The saturation field of the spin-1 XX chain with biquadratic exchange

Each site n ∈ ℤ has a spin Sₙ of length 1 (ħ = 1), and

H = H₀ − h Sᶻ_total, with H₀ = Σₙ [SˣₙSˣₙ₊₁ + SʸₙSʸₙ₊₁ − 0.25 (Sₙ·Sₙ₊₁)²].

Bracket h_sat, the least h at which the polarized state is a ground state.

Bounds and percentage ranges are rounded outwards (lower ends down, upper ends up). Excesses come from the printed numbers.

The polarized state has ⟨H₀⟩ = −0.25 per site. A magnon (one spin lowered by a step) of momentum k costs h + T(k), with T(k) = 2 cos k.

With u = cos k, h + T = h + 2u. This is h + 2 at k = 0 and h − 2 at k = π. Over all k, the largest root in h occurs at k = π. Below it a magnon lowers the energy, so h_sat ≥ h₁ = 2, where h + T = 2(u + 1).

N magnons that change H₀ by E prove h_sat ≥ −E/N. A site named twice is lowered twice. On Bloch sums of the magnon pairs S₁S₁, S₁S₂, S₁S₃ and S₁S₄ with momentum 0, H₀ changes by [[−1, 2.5, 0, 0], [2.5, −0.25, 2, 0], [0, 2, 0, 2], [0, 0, 2, 0]], with lowest level at most −3.8566, so h_sat ≥ 1.9283, not yet above h₁. Each row below limits the span from the first magnon to the last, in sites, which cramps the larger N.

N | greatest span | states | momentum | mean span | h_sat ≥ | above h₁?
2 | 48 | 49 | 0 | 3.5 | 2.0202 | yes
3 | 24 | 324 | π | 9.2 | 2.0180 | yes
4 | 12 | 430 | 0 | 7.5 | 1.9939 | no
5 | 8 | 378 | π | 6.2 | 1.8761 | no
6 | 6 | 216 | 0 | 5.2 | 1.5903 | no

The two magnons favour S₁S₂ (21%), S₁S₃ (16%) and S₁S₁ (14%), with the rest spread over other configurations. A matrix-product state of bond dimension 16 has ⟨H₀⟩ ≤ −0.62696 and ⟨Sᶻ⟩ ≥ 0.81381 per site, which gives h_sat ≥ (−0.25 + 0.62696)/(1 − 0.81381) ≥ 2.0245.

From above, H is the sum of the translates of

K = Sˣ₁Sˣ₂ + Sʸ₁Sʸ₂ − (1/4) (S₁·S₂)² − h[(1/2) (Sᶻ₁ + Sᶻ₂)],

whose polarized state lies below all its states with 1, 2, 3 and 4 magnons beyond h ≈ 2.000, 2.1472, 0.667 and 0.000, so h_sat ≤ 2.148. Longer runs of sites, and added terms that cancel between translates, give these upper bounds:

cluster | equal shares | best terms added | excess over 2.0245 | time
S₁S₂ | 2.148 | 2.148 | 6.1% | 0.03 s
S₁S₂S₃ | 2.25001 | 2.101 | 3.8% | 0.06 s
S₁…S₄ | 2.265 | 2.078 | 2.6% | 0.09 s
S₁…S₅ | 2.256 | 2.064 | 2.0% | 0.3 s

So 2.0245 ≤ h_sat ≤ 2.064, which exceeds h₁ by 1.2 to 3.2%. The lower bound comes from the matrix-product state, and the upper from the row S₁…S₅, by separate certificates that are not printed.

With coupling g on (Sₙ·Sₙ₊₁)², and 2, 3 and 4 magnons kept within spans of only 32, 16 and 10 sites, which can understate or hide their binding:

g | h₁ | reached at | from 2 to 4 magnons | best upper bound on S₁…S₅
−0.125 | 2 | k = π | not needed | 2.0001
−0.375 | 2 | k = π | 2.1747 (N = 2) | 2.2492
−0.5 | 2 | k = π | 2.3975 (N = 2) | 2.4664
−0.75 | 2 | k = π | 2.9229 (N = 2) | 2.9685
−1 | 2 | k = π | 3.4932 (N = 2) | 3.5230